Choosing N-representability conditions beyond P, Q and G: 8 electrons in 6 orbitals of the molecule N=COO with its C–O3–O4–H7 dihedral at 0°

The molecule CH₃NO₂ (SMILES N=COO, with its heavy atoms numbered from the left), with its C–O3–O4–H7 dihedral at 0°. Bond lengths in Å: O3–O4 1.41; O4–H7 0.99. We keep 8 electrons in 6 localized RHF/6-31G orbitals, and freeze the other 24. Filled in the mean field: 1 = σ(O4–H7), 2 = σ(O3–O4), 3 = sp(O4), 4 = p(O4). Empty: 5 = σ*(O3–O4), 6 = σ*(O4–H7).

H = Σ h_pq E_pq + ½ Σ (pq|rs)(E_pq E_rs − δ_qr E_ps), where E_pq = a_p†a_q + b_p†b_q, and a and b annihilate up and down electrons. Our bounds are for this finite model, defined by these rounded integrals, with h_pq = h_qp, (pq|rs) = (qp|rs) = (rs|pq) and all others zero. Repulsion integrals under 15 were replaced by their mean field. All energies are in millihartree.
h11 = −5317, h22 = −4732, h33 = −5321, h44 = −5067, h55 = −4211, h66 = −3541, h12 = −258, h13 = −348, h15 = 45, h16 = −919, h23 = −269, h25 = 923, h26 = 27, h35 = 48, h36 = 26, h56 = −57
(11|11) = 864, (11|22) = 510, (11|33) = 588, (11|44) = 671, (11|55) = 552, (11|66) = 700, (22|22) = 730, (22|33) = 532, (22|44) = 551, (22|55) = 700, (22|66) = 421, (33|33) = 908, (33|44) = 741, (33|55) = 597, (33|66) = 497, (44|44) = 793, (44|55) = 599, (44|66) = 538, (55|55) = 722, (55|66) = 453, (66|66) = 666
(12|12) = 29, (13|13) = 25, (14|14) = 65, (15|15) = 36, (16|16) = 175, (23|23) = 38, (24|24) = 26, (25|25) = 224, (34|34) = 112, (35|35) = 62, (36|36) = 35, (45|45) = 29, (46|46) = 23, (56|56) = 18
(11|13) = 34, (11|16) = 101, (11|25) = −160, (11|26) = 18, (11|35) = 22, (11|36) = 50, (22|12) = 42, (22|15) = −38, (22|16) = 104, (22|23) = 40, (22|25) = 30, (22|35) = −64, (22|36) = −17, (33|15) = 27, (33|16) = 163, (33|25) = −188, (33|26) = −34, (33|36) = −49, (33|56) = 46, (44|12) = 17, (44|13) = 35, (44|16) = 169, (44|23) = 25, (44|25) = −179, (44|56) = 18, (55|12) = 29, (55|15) = −27, (55|16) = 131, (55|23) = 28, (55|35) = −47, (66|25) = −116, (66|26) = 20, (66|36) = 46
(12|15) = −30, (12|16) = 15, (12|35) = −18, (12|56) = −17, (13|16) = 25, (13|23) = −16, (13|35) = 22, (13|36) = 21, (14|24) = 16, (14|34) = 51, (14|46) = 32, (15|26) = −15, (15|35) = 22, (15|56) = 21, (16|25) = −67, (16|26) = −16, (16|36) = −17, (23|25) = −19, (23|35) = −45, (23|36) = −20, (24|34) = 23, (24|45) = −26, (34|45) = −18, (34|46) = 20, (35|36) = 24

How cheaply can we bound the energy E of the lowest singlet to within 0.1? The variational 2-RDM (two-electron reduced density matrix) lower bound, or bootstrap, is a semidefinite program. Its unknowns are the one- and two-body moments (expectation values), and it minimizes ⟨H⟩ under conditions that the true state meets. The moments that it finds, the minimizer, need not be those of any state. They can be taken real, and averaged over spin rotations and the changes of orbitals' signs that leave H unchanged. We start with the sum rules ⟨N⟩ = 8, ⟨E_pq N⟩ = 8⟨E_pq⟩ and ⟨S²⟩ = 0, and with ⟨O†O⟩ ≥ 0 for every O that removes two electrons (the P condition), adds two (Q) or moves one (G). At each step we try further conditions, going on to larger ones, up to a limit, if none gains much. We shortlist them by their results, and from that list keep the cheapest that meets the target, or else the cheapest that gains at least three quarters as much as the best.

For orbital 1, say, α1 = a1†a1, β1 = b1†b1, α1′ = 1 − α1, n1 = E11, m1 = 2 − n1, S1 is its spin, and z1, s1 and d1 project on zero, single and double occupation. A configuration lists the number of electrons in each orbital. The upper bound comes from a trial state, here the lowest singlet eigenvector, at −23854.938. Its main configurations, with their weights rounded down, are 222200 96.6%, 202220 1.9%, 022202 0.68%, 112211 0.21%, 121202 0.10%, 220220 0.09%. Numbers are computed in floating point unless they are called proved. Proved bounds are rounded outwards. Unproved energies and gains can be off by 1 in their last digit, as we round them so that they add up. Working uses the printed numbers, an expectation value given without working uses the unrounded moments, and a 0 may be a small number rounded.

Step 1. P, Q and G give −23857.671, which leaves a gap of 2.733. We show a few of the moments, rounded, in units of 10⁻⁵. We mostly pick ones that differ a lot from the trial state's, or that a test below depends on.
moment | meaning | trial state | minimizer
d6 | σ*(O4–H7) doubly occupied | 889 | 1034
m1n5 | holes in σ(O4–H7) times electrons in σ*(O3–O4) | 429 | 1268
n5n6 | electrons in σ*(O3–O4) times electrons in σ*(O4–H7) | 359 | 1484
S2·S6 | spin correlation of σ(O3–O4) and σ*(O4–H7) | 53 | 111
S5·S6 | spin correlation of σ*(O3–O4) and σ*(O4–H7) | −117 | −161
E61² | a pair from σ(O4–H7) to σ*(O4–H7) | −16741 | −17753
E51E62 | electrons from σ(O4–H7) to σ*(O3–O4) and from σ(O3–O4) to σ*(O4–H7) | −737 | 2085
Against the trial state, the minimizer changes the terms of H that move no electrons by +4.07. Among the others, it saves most on moving a pair from σ(O4–H7) to σ*(O4–H7) (−1.77), then two electrons from σ(O4–H7) and σ(O3–O4) to σ*(O3–O4) and σ*(O4–H7) (−1.50), then a pair from σ(O3–O4) to σ*(O3–O4) (−1.10).
With K = n5 + n6 electrons excited, ⟨K(K − 1)⟩/⟨K⟩ would be 1 for double excitations alone. It is 1.02 in the trial state and 1.34 in the minimizer, whose excitations come in larger bunches.

To find the numbered tests, we scan thousands of simple inequalities at the minimizer, and pick a few that it breaks, favouring short ones with a large estimated gain. For contrast, we sometimes add one that it meets.

(1) The spin of σ*(O4–H7) can't pair fully with σ(O4–H7) and σ*(O3–O4) at once. They have spin j ≤ 1, and its product with a spin ½ is at least −(j + 1)/2. So S6·(S1 + S5) ≥ −s6.
⟨s6 + S1·S6 + S5·S6⟩ = 236 + (−124) + (−161) = −49, which is impossible. The trial state gives 33.

(2) Let T = S4 + S5 + S6, the spin of p(O4), σ*(O3–O4) and σ*(O4–H7), and X = s5 − s4 − s6. If just 5 is singly occupied, X = 1 and a spin is left over, so T² ≥ ¾. Otherwise X ≤ 0. So T² ≥ ¾X.
⟨T² − ¾X⟩ = ⟨(3/2) s4 + (3/2) s6 + 2 S4·S5 + 2 S4·S6 + 2 S5·S6⟩ = (3/2)(6) + (3/2)(236) + 2(−7) + 2(1) + 2(−161) = 29, so it holds. The trial state gives 204.

(3) The spin of σ(O3–O4) can couple to σ*(O4–H7) only while that holds one electron, and S2·S6 is −¾ in a singlet and ¼ in a triplet. So S2·S6 ≤ ¼ s6.
⟨¼ s6 − S2·S6⟩ = ¼(236) − 111 = −52, which is impossible. The trial state gives 20.2. Mixing in 52/72.2 ≈ 72% of the trial state would repair it, so alone it can close at most that much of the gap.

Erdahl's T1 condition is ⟨O†O + OO†⟩ ≥ 0 for any sum O of products of three annihilators. The three-body terms cancel. T2 is like T1, but for products of a creator followed by two annihilators. Braces limit O to some orbitals. Three sets in braces give the orbitals for each of O's three factors. Doublet or quartet limits O to that spin. We can ask that a few orbitals have a positive reduced density matrix, with only the electron numbers and spins that the other orbitals can complete. Its higher moments are new unknowns, shared with any other condition on those orbitals. The Brillouin conditions are ⟨[H, E_pq]⟩ = 0, which holds in any eigenstate.
A condition's cost is its number of Lagrange multipliers: one for an equation or inequality, and r(r + 1)/2 for each spin block with r rows, which makes 2034 for P, Q and G. Its least eigenvalue is that of its matrix at the current minimizer, in the moments' units, with a row for each distinct product of operators. Its gain is the rise in the bound when we add it and solve again. A density matrix has a row for each allowed state. Higher moments are chosen to make the least eigenvalue as large as possible, even where kept conditions share them.
To search for good orbitals for a type of condition, we estimate the gains of many choices, solve with up to three of the most promising, and list the best. Other candidates may just take the orbitals of a numbered test. In all we solve with 16 conditions, and list 8.
condition | cost | least eigenvalue | gain
(3) alone | 1 | – | 0.046
(2) alone | 1 | – | 0.000
Brillouin conditions | 15 | – | 0.000
T2 on {1,4} | 39 | −13 | 0.014
density matrix of {1,5,6} | 91 | −16 | 0.701
T2 on {1,5,6}†{6}{1,2} | 99 | −100 | 0.318
T1 on {1,6}{5,6}{1,2,5} | 130 | −95 | 0.202
quartet T2 on {1,2,5,6} | 300 | −195 | 1.064
Nothing comes from the Brillouin conditions, since P, Q and G are the same in any orbitals, so that no rotation of the minimizer can lower its energy. We keep quartet T2 on {1,2,5,6}, and the gap falls to 1.669.

Step 2.
moment | meaning | trial state | minimizer
z4 | p(O4) empty | 60 | 90
m1n5 | holes in σ(O4–H7) times electrons in σ*(O3–O4) | 429 | 786
m1n6 | holes in σ(O4–H7) times electrons in σ*(O4–H7) | 3348 | 3605
n5n6 | electrons in σ*(O3–O4) times electrons in σ*(O4–H7) | 359 | 1084
E61² | a pair from σ(O4–H7) to σ*(O4–H7) | −16741 | −17198
⟨K(K − 1)⟩/⟨K⟩ is 1.21, against 1.02 in the trial state.

(4) This tests the amplitude for moving an electron from σ(O4–H7) to sp(O4) with the T2 operators u = b5†a1a6 and v = b5†a3a6, writing (u,v) for ⟨u†v + vu†⟩.
(u,u) = ⟨α1β5′α6 + α1′β5α6′⟩ = ⟨α6 + α1′β5 − α1′α6 − β5α6⟩ = 1130 + 218 − 945 − 319 = 84
(v,v) = ⟨α3β5′α6 + α3′β5α6′⟩ = ⟨α6 + α3′β5 − α3′α6 − β5α6⟩ = 1130 + 217 − 205 − 319 = 823
(u,v) = ⟨−a3†a1β5 + a3†a1α6⟩ = −(−28) + 281 = 309
For O = 3u − v, (O,O) = 9(84) + 823 − 6(309) = −275, which is impossible. The trial state gives 516. So alone it can close at most 275/791 ≈ 35% of the gap.

(5) W = S4·S5 − 3 S1·S4 vanishes unless p(O4) has an unpaired electron. If only orbital 5 has one too, W ≥ −¾, and if only 1 has, W ≥ −¾. If both have, W is −½ in the quartet and ½ ± ½√13 in the doublets. So, rounding down, W ≥ −(11/8) s4.
⟨(11/8) s4 + S4·S5 − 3 S1·S4⟩ = (11/8)(17) + (−17) − 3(19) ≈ −51, which is impossible. The trial state gives 0.

T2′ extends T2 by letting each of its two squares add its own single annihilators, on any of the same orbitals, to O.
We solve with 14 conditions, and list 9.
condition | cost | least eigenvalue | gain
(4) alone | 1 | – | 0.034
(4) with any coefficients | 3 | −28 | 0.034
density matrix of {1,5,6} | 91 | −4.8 | 0.163
density matrix of {1,4,5} | 91 | −2.4 | 0.058
T2 on {2,5}†{1,3}{1,6} | 126 | −34 | 0.054
density matrices of {1,3,4}, {1,4,5} and {2,3,6} | 273 | −4.2 | 0.108
quartet T2 on {1,2,3,6} | 300 | −40 | 0.216
T2′ on {1,2,3,6}†{5,6}{5,6} | 361 | −53 | 0.490
T1 on {1,3}{1,2,3,6}{1,3,5,6} | 451 | −35 | 0.073
We keep T2′ on {1,2,3,6}†{5,6}{5,6}, and the gap falls to 1.179.

Step 3.
moment | meaning | trial state | minimizer
z4 | p(O4) empty | 60 | 88
m1n5 | holes in σ(O4–H7) times electrons in σ*(O3–O4) | 429 | 841
n5n6 | electrons in σ*(O3–O4) times electrons in σ*(O4–H7) | 359 | 1094
S1·S4 | spin correlation of σ(O4–H7) and p(O4) | 0 | 23
E52² | a pair from σ(O3–O4) to σ*(O3–O4) | −27520 | −27709
⟨K(K − 1)⟩/⟨K⟩ is 1.22, against 1.02 in the trial state.

(6) W = S4·S5 − S1·S4 vanishes unless p(O4) has an unpaired electron. If only orbital 5 has one too, W ≥ −¾, and if only 1 has, W ≥ −¼. If both have, W is 0 in the quartet and ±½√3 in the doublets. So, rounding down, W ≥ −⅞ s4.
⟨⅞ s4 + S4·S5 − S1·S4⟩ = ⅞(9) + (−18) − 23 ≈ −33, which is impossible. The trial state gives 0.

(7) X = α1′ + β4′ − α4′ takes integer values, so X(X − 1) ≥ 0.
⟨½X(X − 1)⟩ = ⟨α4′ − α1′α4′ + α1′β4′ − α4′β4′⟩ = 92 − 33 + 17 − 88 = −12, which is impossible. The trial state gives 0.

A triangle inequality says that the probabilities of an occupation pattern on three spin orbitals and of its opposite have a nonnegative sum.
We solve with 31 conditions, and list 12. From a long list like this one we also drop some at random, but never the best of all.
condition | cost | least eigenvalue | gain
(7) alone | 1 | – | 0.014
(6) alone | 1 | – | 0.030
(6) for every choice of orbitals | 120 | – | 0.031
doublet T1 on {1,3}{1,6}{2,3,6} | 120 | −16 | 0.014
density matrices of {1,2,4}, {1,4,5} and {2,4,5} | 273 | −3.2 | 0.055
quartet T2 on {1,2,3,6} | 300 | −45 | 0.088
all triangle inequalities | 440 | −11 | 0.019
T2′ on {1,4,5} | 606 | −31 | 0.028
T1 on {1,2,3,5,6} | 875 | −64 | 0.247
T2′ on {1,2,3,6}†{5,6}{1,5,6} | 981 | −36 | 0.243
quartet T2 on {1,2,3,5,6} | 1275 | −90 | 0.885
all of T1 | 2695 | −84 | 0.538
We keep quartet T2 on {1,2,3,5,6}, and the gap falls to 0.294.

Step 4. The unit is now 10⁻⁴.
moment | meaning | trial state | minimizer
n6 | electrons in σ*(O4–H7) | 207 | 213
m4n6 | holes in p(O4) times electrons in σ*(O4–H7) | 6 | 15
n5n6 | electrons in σ*(O3–O4) times electrons in σ*(O4–H7) | 36 | 48
E61² | a pair from σ(O4–H7) to σ*(O4–H7) | −1674 | −1683
E61E52 | electrons from σ(O4–H7) to σ*(O4–H7) and from σ(O3–O4) to σ*(O3–O4) | 835 | 851
Against the trial state, the minimizer changes the terms of H that move no electrons by +0.879. Among the others, it saves most on moving two electrons from σ(O4–H7) and σ(O3–O4) to σ*(O3–O4) and σ*(O4–H7) (−0.205), then a pair from σ(O4–H7) to σ*(O4–H7) (−0.155), then a pair from σ(O3–O4) to σ*(O3–O4) (−0.142).

We solve with 18 conditions, and list 10.
condition | cost | least eigenvalue | gain
density matrix of {2,4,5,6} | 507 | −0.17 | 0.042
quartet T2 on {1,2,4,5,6} | 1275 | −0.87 | 0.003
T2 on {1,2,4}†{2,4,6}{1,2,5,6} | 2208 | −0.33 | 0.000
T2 on {2,4,5,6} | 2380 | −0.14 | 0.000
all of T1 | 2695 | −1.9 | 0.048
T2′ on {2,4,5,6} | 2928 | −0.87 | 0.006
quartet T2 | 4095 | −1.4 | 0.023
T2′ on {2,3,4,5}†{2,4,5,6}{2,3,4,5,6} | 6491 | −1.5 | 0.009
T2 on {1,3,4,5,6}†{2,5,6}{2,3,4,5,6} | 6600 | −0.36 | 0.001
T2 on {1,2,3,5,6} | 9150 | −2.2 | 0.110
We keep T2 on {1,2,3,5,6}, and the gap falls to 0.184.

Step 5. The unit is now 10⁻⁵.
moment | meaning | trial state | minimizer
m1m4 | holes in σ(O4–H7) times holes in p(O4) | 2 | 26
m2m4 | holes in σ(O3–O4) times holes in p(O4) | 2 | 22
m4n6 | holes in p(O4) times electrons in σ*(O4–H7) | 58 | 108
E61² | a pair from σ(O4–H7) to σ*(O4–H7) | −16741 | −16791
E61E52 | electrons from σ(O4–H7) to σ*(O4–H7) and from σ(O3–O4) to σ*(O3–O4) | 8350 | 8532

We solve with 8 conditions, and list 7.
condition | cost | least eigenvalue | gain
Brillouin conditions | 15 | – | 0.000
all triangle inequalities | 440 | 0 | 0.000
density matrices of {1,2,4,6} and {1,4,5,6} | 1014 | −1.0 | 0.027
all of T1 | 2695 | −11 | 0.038
quartet T2 | 4095 | −5.9 | 0.009
T2′ on {1,2,4,5,6}†{2,4,6}{1,2,4,6} | 4120 | −3.3 | 0.004
all of T2′ | 30201 | −29 | 0.159
We keep all of T2′, and the gap falls to 0.025.

These five additions cost 41287, and meet the target. Leaving out each addition in turn would lose 0.000, 0.000, 0.000, 0.000 and 0.159. So T2 on {1,2,3,5,6}, the costliest that the target can spare, could now be dropped, which would save 9150 and leave a gap of 0.025. For comparison, P, Q and G would leave 1.241 with all of T1 at a cost of 2695.

For the conditions that we kept, the Lagrange multipliers write H as a constant plus terms with nonnegative expectation values (a sum-of-squares certificate, too long to print). Rounding them and the trial state, checking in exact arithmetic and rounding the result outwards proves −23854.963 ≤ E ≤ −23854.937.
Evaluating the certificate in the trial state shows where the remaining gap is, rounded so as to add up: 0.001 in Q and 0.024 in all of T2′. The other conditions have under 0.001 each.